Choosing N-representability conditions beyond P, Q and G: three C–H σ bonds and one Si–C σ bond of the molecule C[SiH](C)Cl with its C3–H9, C3–H10 and C3–H11 bonds stretched to 2.05 Å

The molecule C₂H₇ClSi (SMILES C[SiH](C)Cl, with its heavy atoms numbered from the left), with its C3–H9, C3–H10 and C3–H11 bonds stretched from 1.09 to 2.05 Å. Bond lengths in Å: Si–C3 1.90. We keep 8 electrons in 8 atom-centred combinations of RHF/6-31G* orbitals, and freeze the other 42. They are 1 = sp(Si→C3), 2 = s(C3), 3 = p(C3→H11), 4 = s(H11), 5 = p(C3→H10), 6 = s(H10), 7 = p(C3→H9), 8 = s(H9).

H = Σ h_pq E_pq + ½ Σ (pq|rs)(E_pq E_rs − δ_qr E_ps), where E_pq = a_p†a_q + b_p†b_q, and a and b annihilate up and down electrons. Our bounds are for this finite model, defined by these rounded integrals, with h_pq = h_qp, (pq|rs) = (qp|rs) = (rs|pq) and all others zero. Repulsion integrals under 8 were replaced by their mean field. All energies are in millihartree.
h11 = −2065, h22 = −3380, h33 = −3114, h44 = −2032, h55 = −3108, h66 = −2026, h77 = −3109, h88 = −2028, h12 = −445, h13 = 31, h14 = −21, h15 = 60, h16 = −24, h17 = 42, h18 = −23, h23 = −40, h24 = −26, h25 = −62, h26 = −28, h27 = −58, h28 = −29, h34 = −15, h35 = −21, h36 = −1, h37 = −23, h38 = −1, h45 = −4, h46 = −7, h47 = −4, h48 = −7, h56 = −14, h57 = −20, h58 = −2, h67 = −2, h68 = −7, h78 = −14
(11|11) = 456, (11|22) = 365, (11|33) = 301, (11|44) = 174, (11|55) = 300, (11|66) = 182, (11|77) = 300, (11|88) = 180, (22|22) = 682, (22|33) = 571, (22|44) = 239, (22|55) = 569, (22|66) = 241, (22|77) = 571, (22|88) = 241, (33|33) = 620, (33|44) = 294, (33|55) = 541, (33|66) = 242, (33|77) = 542, (33|88) = 242, (44|44) = 644, (44|55) = 242, (44|66) = 159, (44|77) = 242, (44|88) = 159, (55|55) = 616, (55|66) = 293, (55|77) = 540, (55|88) = 242, (66|66) = 647, (66|77) = 242, (66|88) = 159, (77|77) = 618, (77|88) = 294, (88|88) = 648
(12|12) = 13, (13|13) = 11, (15|15) = 10, (17|17) = 10, (23|23) = 95, (25|25) = 95, (27|27) = 96, (35|35) = 37, (37|37) = 37, (57|57) = 37
(11|12) = 15, (11|13) = −29, (11|14) = −11, (11|15) = −24, (11|17) = −24, (11|23) = −33, (11|25) = −29, (11|27) = −30, (22|12) = 30, (22|15) = −8, (22|23) = −44, (22|25) = −38, (22|27) = −41, (22|34) = −23, (22|35) = −13, (22|37) = −12, (22|56) = −23, (22|57) = −13, (22|78) = −23, (33|12) = 27, (33|13) = 16, (33|17) = 8, (33|23) = 28, (33|34) = −19, (33|35) = 10, (33|37) = 10, (33|56) = −21, (33|78) = −20, (44|12) = 13, (44|13) = 14, (44|23) = 39, (44|34) = −12, (55|12) = 26, (55|13) = 10, (55|15) = 9, (55|25) = 34, (55|34) = −20, (55|35) = 9, (55|56) = −18, (55|57) = 9, (55|78) = −20, (66|12) = 11, (66|15) = 13, (66|23) = −8, (66|25) = 40, (66|56) = −13, (77|12) = 26, (77|13) = 11, (77|17) = 12, (77|27) = 31, (77|34) = −20, (77|37) = 10, (77|56) = −20, (77|57) = 9, (77|78) = −18, (88|12) = 11, (88|17) = 13, (88|23) = −8, (88|27) = 40, (88|78) = −12
(13|23) = 15, (15|25) = 15, (17|27) = 15, (23|25) = −12, (23|27) = −12, (23|35) = 13, (23|37) = 12, (25|27) = −11, (25|35) = 12, (25|57) = 12, (27|37) = 12, (27|57) = 13

How cheaply can we bound the energy E of the lowest singlet to within 1.5? The variational 2-RDM (two-electron reduced density matrix) lower bound, or bootstrap, is a semidefinite program. Its unknowns are the one- and two-body moments (expectation values), and it minimizes ⟨H⟩ under conditions that the true state meets. The moments that it finds, the minimizer, need not be those of any state. They can be taken real, and averaged over spin rotations. We start with the sum rules ⟨N⟩ = 8, ⟨E_pq N⟩ = 8⟨E_pq⟩ and ⟨S²⟩ = 0, and with ⟨O†O⟩ ≥ 0 for every O that removes two electrons (the P condition), adds two (Q) or moves one (G). At each step we try further conditions, going on to larger ones, up to a limit, if none gains much. We shortlist them by their results, and from that list keep the cheapest that meets the target, or else the cheapest that gains at least half as much as the best.

For orbital 1, say, α1 = a1†a1, β1 = b1†b1, α1′ = 1 − α1, n1 = E11, q1 = n1 − 1, S1 is its spin, and s1 projects on single occupation. A configuration lists the number of electrons in each orbital. The upper bound comes from a trial state, here the lowest singlet eigenvector, at −13408.59. Its main configurations, with their weights rounded down, are 11111111 22.2%, 02111111 19.9%, 20111111 3.4%, 02021111 2.9%, 02110211 2.8%, 02111102 2.8%. Numbers are computed in floating point unless they are called proved. Proved bounds are rounded outwards. Unproved energies and gains can be off by 1 in their last digit, as we round them so that they add up. Working uses the printed numbers, an expectation value given without working uses the unrounded moments, and a 0 may be a small number rounded.

Step 1. P, Q and G give −13436.89, which leaves a gap of 28.30. We show a few of the moments, rounded, in units of 10⁻³. We mostly pick ones that differ a lot from the trial state's, or that a test below depends on.
moment | meaning | trial state | minimizer
S3·S4 | spin correlation of p(C3→H11) and s(H11) | −548 | −569
S3·S5 | spin correlation of p(C3→H11) and p(C3→H10) | 61 | 89
S3·S7 | spin correlation of p(C3→H11) and p(C3→H9) | 61 | 89
S5·S7 | spin correlation of p(C3→H10) and p(C3→H9) | 62 | 89
S6·S8 | spin correlation of s(H10) and s(H9) | 57 | 76
E32² | a pair from s(C3) to p(C3→H11) | −21 | −54
E52² | a pair from s(C3) to p(C3→H10) | −20 | −53
Against the trial state, the minimizer changes the terms of H that move no electrons by −26.5. Among the others, it saves most on moving a pair from s(C3) to p(C3→H11) (−3.1), then a pair from s(C3) to p(C3→H10) (−3.1), then a pair from s(C3) to p(C3→H9) (−3.0).

Erdahl's T1 condition is ⟨O†O + OO†⟩ ≥ 0 for any sum O of products of three annihilators. The three-body terms cancel. T2 is like T1, but for products of a creator followed by two annihilators. The negative eigenvalues of the whole T1 matrix, over spin orbitals, add up to −1442 in those units, with most weight on products of the orbitals 578 (3%), 567 (3%), 347 (3%) and 345 (3%). Those of T2 add up to −7419, led by 3†34 (1%), 7†78 (1%), 5†56 (1%) and 8†78 (1%).

To find the numbered tests, we scan thousands of simple inequalities at the minimizer, and pick a few that it breaks, favouring short ones with a large estimated gain.

(1) W = 5 S3·S4 − 3 S3·S5 vanishes unless p(C3→H11) has an unpaired electron. If only orbital 4 has one too, W ≥ −15/4, and if only 5 has, W ≥ −¾. If both have, W is ½ in the quartet and −4 or 3 in the doublets. So W ≥ −4 s3.
⟨4 s3 + 5 S3·S4 − 3 S3·S5⟩ = 4(763) + 5(−569) − 3(89) = −60, which is impossible. The trial state gives 155.

(2) This tests the spins and occupations of p(C3→H11), s(H11) and p(C3→H10) with the T2 operators u = b3†a3a4, v = b5†a4a5 and w = b7†a4a7, writing (u,v) for ⟨u†v + vu†⟩.
(u,u) = ⟨α3β3′α4 + α3′β3α4′⟩ = ⟨½ s3 + ⅔ S3·S4⟩ = ½(763) + ⅔(−569) ≈ 2.2
(v,v) = ⟨α4α5β5′ + α4′α5′β5⟩ = ⟨½ s5 + ⅔ S4·S5⟩ = ½(765) + ⅔(−87) = 324.5
(w,w) = ⟨α4α7β7′ + α4′α7′β7⟩ = ⟨½ s7 + ⅔ S4·S7⟩ = ½(766) + ⅔(−87) = 325
(u,v) = ⟨a3†b5†b3a5⟩ = ⟨−⅔ S3·S5⟩ = −⅔(89) ≈ −59
(u,w) = ⟨a3†b7†b3a7⟩ = ⟨−⅔ S3·S7⟩ = −⅔(89) ≈ −59
(v,w) = ⟨−a5†b7†b5a7⟩ = ⟨⅔ S5·S7⟩ = ⅔(89) ≈ 59
For O = 7u + v + w, (O,O) = 49(2.2) + 324.5 + 325 + 14(−59) + 14(−59) + 2(59) ≈ −777, which is impossible. The trial state gives 575. Mixing in 777/1352 ≈ 57% of the trial state would repair it, so alone it can close at most that much of the gap.

T2′ extends T2 by letting each of its two squares add its own single annihilators, on any of the same orbitals, to O. Braces limit O to some orbitals. Three sets in braces give the orbitals for each of O's three factors. Doublet or quartet limits O to that spin. We can ask that a few orbitals have a positive reduced density matrix, with only the electron numbers and spins that the other orbitals can complete. Its higher moments are new unknowns, shared with any other condition on those orbitals.
A condition's cost is its number of Lagrange multipliers: one for an equation or inequality, and r(r + 1)/2 for each spin block with r rows, which makes 6304 for P, Q and G. Its least eigenvalue is that of its matrix at the current minimizer, in the moments' units, with a row for each distinct product of operators. Its gain is the rise in the bound when we add it and solve again. A density matrix has a row for each allowed state. Higher moments are chosen to make the least eigenvalue as large as possible, even where kept conditions share them.
To search for good orbitals for a type of condition, we estimate the gains of many choices, solve with up to three of the most promising, and list the best. Other candidates may just take the orbitals of a numbered test. In all we solve with 18 conditions, and list 11.
condition | cost | least eigenvalue | gain
(2) alone | 1 | – | 0.73
quartet T2 on {3,4,7} | 45 | −11 | 0.44
density matrix of {3,4,5} | 105 | −1.4 | 0.72
density matrix of {3,4,7} | 105 | −1.4 | 0.73
T1 on {1,2,3,4} | 220 | −8.0 | 1.07
T2′ on {3,4,7} | 606 | −12 | 0.45
T2′ on {3,5,7}†{3,7}{4,8} | 673 | −17 | 0.98
T1 on {1,2,3,5,7} | 875 | −8.4 | 2.70
quartet T2 on {3,5,7}†{3,5,6,7,8}{4,5,6,7,8} | 1035 | −27 | 4.16
quartet T2 on {2,3,5,7,8} | 1275 | −24 | 2.67
T1 on {2,5,6}{4,6,7}{2,3,4,5} | 1396 | −26 | 3.04
We keep T1 on {1,2,3,5,7}, and the gap falls to 25.60.

Step 2.
moment | meaning | trial state | minimizer
S3·S4 | spin correlation of p(C3→H11) and s(H11) | −548 | −568
S3·S5 | spin correlation of p(C3→H11) and p(C3→H10) | 61 | 90
S3·S7 | spin correlation of p(C3→H11) and p(C3→H9) | 61 | 90
S5·S7 | spin correlation of p(C3→H10) and p(C3→H9) | 62 | 91
E52² | a pair from s(C3) to p(C3→H10) | −20 | −50

The negative eigenvalues of T1 add up to −1253, led by 578 (4%), 567 (4%), 347 (4%) and 345 (4%). Those of T2 add up to −6424, led by 7†78 (2%), 5†56 (2%), 3†34 (2%) and 4†34 (1%).

(3) W = 5 S3·S4 − 3 S3·S7 vanishes unless p(C3→H11) has an unpaired electron. If only orbital 4 has one too, W ≥ −15/4, and if only 7 has, W ≥ −¾. If both have, W is ½ in the quartet and −4 or 3 in the doublets. So W ≥ −4 s3.
⟨4 s3 + 5 S3·S4 − 3 S3·S7⟩ = 4(763) + 5(−568) − 3(90) = −58, which is impossible. The trial state gives 156.

(4) This tests the spins and occupations of p(C3→H11), s(H11) and p(C3→H10) with the T2 operators u = b3†a3a4, v = b5†a4a5 and w = b8†a4a8.
(u,u) = ⟨α3β3′α4 + α3′β3α4′⟩ = ⟨½ s3 + ⅔ S3·S4⟩ = ½(763) + ⅔(−568) ≈ 2.8
(v,v) = ⟨α4α5β5′ + α4′α5′β5⟩ = ⟨½ s5 + ⅔ S4·S5⟩ = ½(764) + ⅔(−87) = 324
(w,w) = ⟨α4α8β8′ + α4′α8′β8⟩ = ⟨½ s8 + ⅔ S4·S8⟩ = ½(830) + ⅔(73) ≈ 464
(u,v) = ⟨a3†b5†b3a5⟩ = ⟨−⅔ S3·S5⟩ = −⅔(90) = −60
(u,w) = ⟨a3†b8†b3a8⟩ = ⟨−⅔ S3·S8⟩ = −⅔(−87) = 58
(v,w) = ⟨−a5†b8†b5a8⟩ = ⟨⅔ S5·S8⟩ = ⅔(−89) ≈ −59
For O = 9u + v − w, (O,O) = 81(2.8) + 324 + 464 + 18(−60) − 18(58) − 2(−59) ≈ −991, which is impossible. The trial state gives 861.

We solve with 14 conditions, and list 9.
condition | cost | least eigenvalue | gain
(4) with any coefficients | 6 | −13 | 0.64
T2′ on {1,2} | 81 | 6.0 | 0.00
density matrix of {3,4,7} | 105 | −1.5 | 0.82
quartet T2 on {3,5,7,8} | 300 | −20 | 1.54
T1 on {4,8}{2,3,7}{3,5,7} | 484 | −24 | 1.95
T1 on {2,5,6,7,8} | 875 | −25 | 2.12
density matrix of {3,4,5,8} | 945 | −0.46 | 1.89
quartet T2 on {3,5,7}†{3,5,6,7,8}{4,5,6,7,8} | 1035 | −26 | 4.36
T2′ on {3,5,7}†{4,8}{3,5,7} | 1252 | −22 | 1.97
We keep quartet T2 on {3,5,7}†{3,5,6,7,8}{4,5,6,7,8}, and the gap falls to 21.24.

Step 3.
moment | meaning | trial state | minimizer
S1·S3 | spin correlation of sp(Si→C3) and p(C3→H11) | −26 | −38
S1·S7 | spin correlation of sp(Si→C3) and p(C3→H9) | −28 | −39
S3·S7 | spin correlation of p(C3→H11) and p(C3→H9) | 61 | 75
E52² | a pair from s(C3) to p(C3→H10) | −20 | −49
E72² | a pair from s(C3) to p(C3→H9) | −20 | −49

The negative eigenvalues of T1 add up to −946, led by 346 (3%), 678 (3%), 348 (3%) and 568 (3%). Those of T2 add up to −4488, led by 8†78 (1%), 6†56 (1%), 4†34 (1%) and 7†78 (1%).

We solve with 20 conditions, and list 12. From a long list like this one we also drop some at random, but never the best of all.
condition | cost | least eigenvalue | gain
T1 on {5,6}{1,2,5}{2,6,8} | 396 | −9.9 | 0.93
T2′ on {2,7,8} | 606 | −3.6 | 0.03
T1 on {1,2,4,5,6} | 875 | −10 | 0.99
T1 on {2,5,6,7,8} | 875 | −13 | 0.77
quartet T2 on {1,2,3,5,7} | 1275 | −7.6 | 2.32
density matrices of {1,2,3,4} and {1,2,5,6} | 1890 | −0.26 | 4.68
T1 on {3,4,5,6,7,8} | 2695 | −16 | 0.87
T1 on {1,2,5,6,7,8} | 2695 | −15 | 2.80
quartet T2 on {3,4,5,6,7,8} | 4095 | −15 | 1.30
T1 on {3,4,5,6,8}{2,3,4,5,7,8}{3,4,5,6,7,8} | 6195 | −23 | 4.40
T1 on {1,2,3,4,5,6,7} | 6958 | −20 | 6.09
quartet T2 on {3,4,5,6,7,8}†{2,4,5,6,7,8}{3,4,5,6,7,8} | 8001 | −20 | 3.70
We keep the density matrices of {1,2,3,4} and {1,2,5,6}, and the gap falls to 16.56.

Step 4.
moment | meaning | trial state | minimizer
S3·S7 | spin correlation of p(C3→H11) and p(C3→H9) | 61 | 78
S3·S8 | spin correlation of p(C3→H11) and s(H9) | −73 | −92
S4·S7 | spin correlation of s(H11) and p(C3→H9) | −72 | −91
E72 | an electron from s(C3) to p(C3→H9) | 41 | 44
E72² | a pair from s(C3) to p(C3→H9) | −20 | −39
Against the trial state, the minimizer changes the terms of H that move no electrons by −12.2. Among the others, it saves most on moving a pair from s(C3) to p(C3→H9) (−1.8), then an electron from s(C3) to p(C3→H9) (−1.6), then an electron from sp(Si→C3) to p(C3→H11) (−1.5).

The negative eigenvalues of T1 add up to −831, led by 678 (4%), 478 (3%), 568 (3%) and 348 (3%). Those of T2 add up to −3744, led by 8†78 (2%), 7†78 (1%), 6†56 (1%) and 4†34 (1%).

Occupation probabilities are only the diagonal of a density matrix: each pattern of up and down electrons on the orbitals gets a nonnegative probability.
We solve with 10 conditions, and list 7.
condition | cost | least eigenvalue | gain
occupation probabilities of {1,2,7,8} | 136 | 0.12 | 0.00
density matrices of {1,2,7}, {1,2,8}, {1,3,5} and {1,3,6} | 420 | 0.04 | 0.00
density matrix of {1,2,7,8} | 945 | −0.21 | 1.76
T1 on {2,5,6,7,8}{3,4,6,7,8}{2,3,4,5,6,8} | 6516 | −23 | 3.95
T2′ on {1,2,3,5,7} | 10455 | −8.1 | 2.25
all of T1 | 15792 | −24 | 7.39
quartet T2 | 25200 | −24 | 6.22
We keep T1 on {2,5,6,7,8}{3,4,6,7,8}{2,3,4,5,6,8}, and the gap falls to 12.61.

Step 5.
moment | meaning | trial state | minimizer
S3·S7 | spin correlation of p(C3→H11) and p(C3→H9) | 61 | 73
S3·S8 | spin correlation of p(C3→H11) and s(H9) | −73 | −86
S5·S8 | spin correlation of p(C3→H10) and s(H9) | −74 | −86
E72 | an electron from s(C3) to p(C3→H9) | 41 | 45
E72² | a pair from s(C3) to p(C3→H9) | −20 | −36

The negative eigenvalues of T1 add up to −264, led by 125 (5%), 123 (5%), 124 (3%) and 128 (3%). Those of T2 add up to −1317, led by 7†78 (2%), 8†78 (1%), 5†56 (1%) and 4†34 (1%).

We solve with 6 conditions, and list 5.
condition | cost | least eigenvalue | gain
occupation probabilities of {1,2,7,8} | 136 | 0.12 | 0.00
quartet T2 on {2,3,5,7}†{1,3,4,5,6,7,8}{2,3,4,5,6,7,8} | 6328 | −4.3 | 1.38
all of T1 | 15792 | −8.8 | 3.44
T2′ on {3,5,6,7,8}†{3,4,5,7,8}{3,4,6,7,8} | 19503 | −6.8 | 0.47
T2′ on {2,3,5,6,7,8} | 30201 | −14 | 2.30
We keep all of T1, and the gap falls to 9.17.

Step 6. The unit is now 10⁻⁴.
moment | meaning | trial state | minimizer
S3·S7 | spin correlation of p(C3→H11) and p(C3→H9) | 612 | 727
S3·S8 | spin correlation of p(C3→H11) and s(H9) | −725 | −840
S5·S7 | spin correlation of p(C3→H10) and p(C3→H9) | 621 | 733
E52² | a pair from s(C3) to p(C3→H10) | −197 | −294
E72² | a pair from s(C3) to p(C3→H9) | −201 | −295

The negative eigenvalues of T2 add up to −4059, led by 7†78 (3%), 5†56 (3%), 3†34 (3%) and 5†66 (2%).

We solve with 7 conditions, and list 5.
condition | cost | least eigenvalue | gain
occupation probabilities of {1,2,7,8} | 136 | 1.2 | 0.00
density matrix of {1,2,7,8} | 945 | −0.58 | 0.50
T2′ on {1,2,3,5,7} | 10455 | −37 | 0.77
T2′ on {2,3,4,5,6,7,8}†{3,5,7,8}{3,4,5,7,8} | 19138 | −82 | 0.93
T2′ on {2,3,5,6,7,8} | 30201 | −115 | 1.70
We keep T2′ on {2,3,4,5,6,7,8}†{3,5,7,8}{3,4,5,7,8}, and the gap falls to 8.24.

Step 7.
moment | meaning | trial state | minimizer
q6 | excess electrons in s(H10) | 47 | 90
S3·S5 | spin correlation of p(C3→H11) and p(C3→H10) | 613 | 675
S4·S8 | spin correlation of s(H11) and s(H9) | 548 | 491
E32² | a pair from s(C3) to p(C3→H11) | −208 | −310
E52² | a pair from s(C3) to p(C3→H10) | −197 | −295
Against the trial state, the minimizer changes the terms of H that move no electrons by −6.6. Among the others, it saves most on moving a pair from s(C3) to p(C3→H11) (−1.0), then a pair from s(C3) to p(C3→H10) (−0.9), then a pair from s(C3) to p(C3→H9) (−0.9).

The negative eigenvalues of T2 add up to −3033, led by 5†56 (4%), 5†66 (3%), 6†56 (3%) and 2†12 (3%).

We solve with 4 conditions, and list 3.
condition | cost | least eigenvalue | gain
density matrix of {1,2,7,8} | 945 | −0.60 | 0.51
quartet T2 on {1,2,3,4,5,7,8} | 10878 | −22 | 0.47
T2′ on {3,4,5,6,7,8}†{2,4,5,6,8}{2,3,4,5,7,8} | 46041 | −94 | 1.58
We keep T2′ on {3,4,5,6,7,8}†{2,4,5,6,8}{2,3,4,5,7,8}, and the gap falls to 6.66.

Step 8.
moment | meaning | trial state | minimizer
S1·S6 | spin correlation of sp(Si→C3) and s(H10) | 51 | 79
S1·S7 | spin correlation of sp(Si→C3) and p(C3→H9) | −277 | −325
S1·S8 | spin correlation of sp(Si→C3) and s(H9) | 37 | 71
E32² | a pair from s(C3) to p(C3→H11) | −208 | −290
E52² | a pair from s(C3) to p(C3→H10) | −197 | −277

The negative eigenvalues of T2 add up to −1588, led by 2†12 (4%), 1†12 (3%), 2†27 (2%) and 8†78 (2%).

condition | cost | least eigenvalue | gain
density matrix of {1,2,7,8} | 945 | −0.48 | 0.38
quartet T2 on {1,2,3,5,6,7,8} | 10878 | −19 | 0.39
T2′ on {1,2,3,4,5,7,8}†{2,3,7,8}{1,2,3,7,8} | 19138 | −32 | 0.33
We keep the density matrix of {1,2,7,8}, and the gap falls to 6.28.

We stop here, as the program now has too many unknowns.

These eight additions cost 92232, and fall short of the target. Leaving out each addition in turn would lose 0.00, 0.00, 0.70, 0.00, 1.86, 0.03, 1.45 and 0.38. For comparison, P, Q and G would leave 9.88 with all of T1 at a cost of 15792, or 1.88 with all of T2′ at a cost of 164856.

For the conditions that we kept, the Lagrange multipliers write H as a constant plus terms with nonnegative expectation values (a sum-of-squares certificate, too long to print). Rounding them and the trial state, checking in exact arithmetic and rounding the result outwards proves −13414.88 ≤ E ≤ −13408.59.
Evaluating the certificate in the trial state shows where the remaining gap is, rounded so as to add up: 0.05 in P, 0.35 in Q, 1.31 in G, 0.60 in the density matrices of {1,2,3,4} and {1,2,5,6}, 1.73 in all of T1, 0.14 in T2′ on {2,3,4,5,6,7,8}†{3,5,7,8}{3,4,5,7,8}, 1.81 in T2′ on {3,4,5,6,7,8}†{2,4,5,6,8}{2,3,4,5,7,8} and 0.29 in the density matrix of {1,2,7,8}. The other conditions have under 0.01 each.